Certified bond orders and charges of a C₁₁H₁₁ anion with one square in the Hubbard model

The neutral parent is C₁₁H₁₁, with the SMILES [CH2]C(=C)C=CC1=CC(C=C)=C1. Its 11 carbons, numbered in that order, have one π orbital each, and the 11 bonds are 1–2–3, 4–5–…–10, 2–4, 6–11 and 8–11. The Hamiltonian is H = −t Σ hᵢⱼ + U Σ nᵢ↑nᵢ↓, where hᵢⱼ = Σσ (c†ᵢσ cⱼσ + h.c.) hops along a bond. Here t = 1 and U = 1, so energies are in units of t.

Consider the lowest state of this finite lattice model with 12 π electrons and total spin S = Sᶻ = 0, or the equal mixture if there are several. We bound its expectation values of 12 local operators X, such as h₉,₁₀, n₈, n₇↑n₇↓ and S₉·S₁₀. A bond's order is ⟨hᵢⱼ⟩/2.

Bounds are rounded outwards (lower ones down, upper ones up). Ratios and percentages come from the printed numbers.

The Hückel levels are ±2.303, ±1.848, ±1.303, ±0.765 and 0 (three times), so 12 free electrons leave an open shell, with four in the three orbitals at 0. A Lanczos vector of spin 0 over 213,444 determinants shows that the lowest singlet has ⟨H⟩ ≤ −9.5838, against −9.4218 for the best determinant found, a correlation energy of 0.1620. So that singlet's ⟨X⟩ lies between the least and greatest values over all moments that obey its ceiling on ⟨H⟩, make ⟨A†B⟩ a positive semidefinite matrix, and have ⟨A†Z⟩ = 0 for Z = Σnᵢ − 12 and the total Sᶻ and S⁺. They are also invariant under spin rotations and the four permutations of the atoms that preserve H. A and B run over 1, cᵢσ, nᵢ, nᵢ↑nᵢ↓, cᵢ↑cᵢ↓ and the spins Sᵢ and the families below, together with adjoints, spin-rotated images and i ↔ j.

level | added | moments | ⟨H⟩ ≥ | room under the ceiling | room/correlation energy | seconds for all X
1 | nᵢ↓cᵢ↑ on the 11 atoms | 394 | −10.0131 | 0.4293 | 265% | 5.8
2 | Sᶻᵢcⱼ↑ + S⁻ᵢcⱼ↓ on the 11 bonds | 748 | −9.7721 | 0.1883 | 116% | 19
3 | Sᶻᵢcₖ↑ + S⁻ᵢcₖ↓ on the 12 pairs i, k two bonds apart | 1305 | −9.6623 | 0.0785 | 48% | 68
4 | stationarity conditions, ⟨[H, A†B]⟩ = 0, true of any eigenstate, for A and B of the form cᵢ↑ or nᵢ↓cᵢ↑ | 1409 | −9.6609 | 0.0771 | 48% | 80

Each end of each interval on ⟨X⟩ has its own verified certificate.

X | level 1 | level 2 | level 3 | level 4 | symmetry-averaged trial state
h₁₂ | [0.79, 1.42] | [0.93, 1.39] | [1.041, 1.341] | [1.115, 1.299] | 1.227
h₂₄ | [0.02, 1.55] | [0.34, 1.38] | [0.550, 1.221] | [0.725, 1.018] | 0.883
h₄₅ | [0.53, 1.93] | [0.88, 1.80] | [1.095, 1.683] | [1.236, 1.571] | 1.434
h₅₆ | [0.18, 1.73] | [0.54, 1.56] | [0.761, 1.416] | [0.928, 1.245] | 1.109
h₉,₁₀ | [0.75, 2.00] | [1.09, 1.93] | [1.306, 1.844] | [1.434, 1.754] | 1.639
h₉,₁₀ − h₂₄ | [−0.32, 1.74] | [0.04, 1.38] | [0.285, 1.134] | [0.524, 0.939] | 0.756
n₂ | [0.58, 1.49] | [0.72, 1.36] | [0.828, 1.229] | [0.980, 1.095] | 1.017
n₈ | [0.60, 1.63] | [0.78, 1.49] | [0.900, 1.384] | [1.002, 1.250] | 1.202
n₇↑n₇↓ | [0.00, 0.65] | [0.05, 0.53] | [0.104, 0.450] | [0.119, 0.439] | 0.167
n₈↑n₈↓ | [0.00, 0.67] | [0.08, 0.55] | [0.139, 0.462] | [0.178, 0.395] | 0.338
S₂·S₄ | [−0.61, 0.61] | [−0.30, 0.07] | [−0.213, 0.011] | [−0.193, −0.001] | −0.086
S₉·S₁₀ | [−0.67, 0.67] | [−0.52, −0.10] | [−0.448, −0.183] | [−0.393, −0.213] | −0.321

Level 2 proves that bond 9–10 has a higher order than 2–4. Level 4 proves that atom 8 has a negative π charge. No level proves that atom 2 has a negative π charge, as in the trial state. Subtracting level 4's intervals of h₉,₁₀ and h₂₄ would give [0.416, 1.029], 1.48 times as wide as bounding the difference itself. Stationarity narrows the intervals by 8% for n₇↑n₇↓ up to 71% for n₂.

A worse trial state raises the ceiling. At level 3 the interval for h₂₄ then grows like this:

ceiling raised by | room | interval | width/√room
0 | 0.0785 | [0.550, 1.221] | 2.4
0.08 | 0.1585 | [0.395, 1.343] | 2.4
0.2 | 0.2785 | [0.222, 1.468] | 2.4
1 | 1.0785 | [−0.485, 1.853] | 2.3

From the first row to the third, the width goes as the room to the power 0.49, near the ½ expected if the least energy at fixed ⟨X⟩ is quadratic in ⟨X⟩.